26 free fermions in a polyomino of 13 squares

· · · A ·
· B C D E
F G H I J
K L M · ·

A to M are unit squares. Spinless fermions fill the lowest 26 levels λₙ of the continuum −∇² in their union, which has hard walls. Bound each level and the total energy. What would spin change?

Bounds are rounded outwards (lower ones down, upper ones up). Gaps and percentages come from the printed bounds.

With area 13, the Li–Yau bound on the sum is 2π×26²/13 ≥ 326.7. Cutting the region into rectangles, and freeing each side that isn't entirely wall, lowers every level. A rectangle's levels are π² times the sum of (half-waves/length)² along x and y:

piece | size | hard on | levels/π²
A | 1×1 | left, right, top | 1 + (1/2)² = 5/4; too high: 1 + (3/2)² = 13/4
BCGHLM | 2×3 | bottom, top | 0 + (1/3)² = 1/9; (1/2)² + (1/3)² = 13/36; 0 + (2/3)² = 4/9; (1/2)² + (2/3)² = 25/36; 0 + 1 = 1; 1 + (1/3)² = 10/9; (1/2)² + 1 = 5/4; 1 + (2/3)² = 13/9; 0 + (4/3)² = 16/9; 1 + 1 = 2; (1/2)² + (4/3)² = 73/36; (3/2)² + (1/3)² = 85/36; (3/2)² + (2/3)² = 97/36; too high: 0 + (5/3)² = 25/9
DEIJ | 2×2 | right, bottom | (1/4)² + (1/4)² = 1/8; (1/4)² + (3/4)² = 5/8; (3/4)² + (1/4)² = 5/8; (3/4)² + (3/4)² = 9/8; (1/4)² + (5/4)² = 13/8; (5/4)² + (1/4)² = 13/8; (3/4)² + (5/4)² = 17/8; (5/4)² + (3/4)² = 17/8; too high: (1/4)² + (7/4)² = 25/8
FK | 1×2 | left, bottom, top | (1/2)² + (1/2)² = 1/2; (1/2)² + 1 = 5/4; (1/2)² + (3/2)² = 5/2; (3/2)² + (1/2)² = 5/2; too high: (3/2)² + 1 = 13/4

Hard partitions raise every level:

piece | size | levels/π²
A | 1×1 | 1 + 1 = 2; too high: 1 + 2² = 5
BCGHLM | 2×3 | (1/2)² + (1/3)² = 13/36; (1/2)² + (2/3)² = 25/36; 1 + (1/3)² = 10/9; (1/2)² + 1 = 5/4; 1 + (2/3)² = 13/9; 1 + 1 = 2; (1/2)² + (4/3)² = 73/36; (3/2)² + (1/3)² = 85/36; (3/2)² + (2/3)² = 97/36; 1 + (4/3)² = 25/9; (1/2)² + (5/3)² = 109/36; (3/2)² + 1 = 13/4; 1 + (5/3)² = 34/9; (3/2)² + (4/3)² = 145/36; too high: 2² + (1/3)² = 37/9
DEIJ | 2×2 | (1/2)² + (1/2)² = 1/2; (1/2)² + 1 = 5/4; 1 + (1/2)² = 5/4; 1 + 1 = 2; (1/2)² + (3/2)² = 5/2; (3/2)² + (1/2)² = 5/2; 1 + (3/2)² = 13/4; (3/2)² + 1 = 13/4; too high: (1/2)² + 2² = 17/4
FK | 1×2 | 1 + (1/2)² = 5/4; 1 + 1 = 2; 1 + (3/2)² = 13/4; too high: 2² + (1/2)² = 17/4

Crouzeix–Raviart levels μₙ on triangles of diameter at most h give 1/λₙ ≤ 1/μₙ + (0.1893h)² (Liu). This proves λ₂₈ ≥ 34.3, which lets the Lehmann–Goerisch method turn 27 piecewise polynomial Ritz functions into lower bounds. Level by level, there are four lower bounds and two upper ones:

n | ≥ cut | ≥ enclosing 5×4 box | ≥ Liu | ≥ Lehmann | ≤ Ritz | ≤ partitioned
1 | 1.09 | 1.01 | 2.17 | 2.18858 | 2.18860 | 3.57
2 | 1.23 | 2.19 | 3.48 | 3.49914 | 3.49916 | 4.94
3 | 3.56 | 2.86 | 5.27 | 5.28677 | 5.28678 | 6.86
4 | 4.38 | 4.04 | 6.85 | 6.89506 | 6.89508 | 10.97
5 | 4.93 | 4.16 | 7.81 | 7.85168 | 7.85170 | 12.34
6 | 6.16 | 5.94 | 9.07 | 9.15378 | 9.15382 | 12.34
7 | 6.16 | 6.02 | 10.76 | 10.82823 | 10.82825 | 12.34
8 | 6.85 | 6.93 | 11.65 | 11.72385 | 11.72387 | 12.34
9 | 9.86 | 7.13 | 13.00 | 13.08111 | 13.08113 | 14.26
10 | 10.96 | 8.78 | 13.63 | 13.71804 | 13.71806 | 19.74
11 | 11.10 | 9.10 | 14.47 | 14.57003 | 14.57006 | 19.74
12 | 12.33 | 10.26 | 16.07 | 16.19773 | 16.19776 | 19.74
13 | 12.33 | 10.48 | 17.56 | 17.70801 | 17.70805 | 19.74
14 | 12.33 | 11.44 | 19.00 | 19.19106 | 19.19110 | 20.02
15 | 14.25 | 11.86 | 19.60 | 19.73920 | 19.73921 | 23.31
16 | 16.03 | 12.33 | 20.00 | 20.18346 | 20.18350 | 24.68
17 | 16.03 | 13.42 | 22.02 | 22.26156 | 22.26164 | 24.68
18 | 17.54 | 14.82 | 23.13 | 23.39014 | 23.39028 | 26.60
19 | 19.73 | 15.42 | 23.93 | 24.20795 | 24.20811 | 27.42
20 | 20.01 | 15.81 | 24.97 | 25.23899 | 25.23922 | 29.89
21 | 20.97 | 16.18 | 26.48 | 26.81840 | 26.81877 | 32.08
22 | 20.97 | 16.67 | 27.47 | 27.82344 | 27.82388 | 32.08
23 | 23.30 | 17.00 | 28.53 | 28.86700 | 28.86772 | 32.08
24 | 24.67 | 18.97 | 29.34 | 29.72570 | 29.72636 | 32.08
25 | 24.67 | 19.73 | 30.04 | 30.43868 | 30.44001 | 37.29
26 | 26.59 | 19.76 | 31.94 | 32.39400 | 32.39694 | 39.76

Below, bracketing sums the cut and partitioned columns, and the finer Liu row and the last row sum theirs. The other rows are separate runs. Rows with a polynomial degree use Lehmann–Goerisch and Ritz, on meshes that are plain or graded towards the re-entrant corners. Liu's totals are compared with the last upper bound.

method | size | total ≥ | total ≤ | gap/upper | time
bracketing | 4 and 4 pieces | 348 | 551 | 37% | –
Liu, h = 0.35 | 588 edges | 401.9 | – | 13% | 90 ms
Liu, h = 0.088 | 9840 edges | 458.2 | – | 1.0% | 1.7 s
degree 2 | 173 functions | no bound, as Ritz value 27 is 35.20 | 485.4 | – | 20 ms
degree 3 | 415 functions | 454 | 465 | 2.4% | 60 ms
degree 3, graded | 823 functions | 457.6 | 463.9 | 1.4% | 0.1 s
degree 5, graded | 3531 functions | 462.9815 | 462.9891 | 0.0016% | 0.5 s

With spin ½, the 26 particles can share orbitals.

up, down | lower | upper | share of the polarized energy
25, 1 | 432.77 | 432.79 | 93%
24, 2 | 405.83 | 405.84 | 88%
23, 3 | 381.39 | 381.41 | 82%
22, 4 | 359.42 | 359.43 | 78%
21, 5 | 339.45 | 339.46 | 73%
20, 6 | 321.78 | 321.80 | 70%
19, 7 | 307.37 | 307.38 | 66%
18, 8 | 294.89 | 294.90 | 64%
17, 9 | 284.58 | 284.59 | 61%
16, 10 | 276.04 | 276.05 | 60%
15, 11 | 270.42 | 270.43 | 58%
14, 12 | 266.88 | 266.89 | 58%
13, 13 | 265.40 | 265.41 | 57%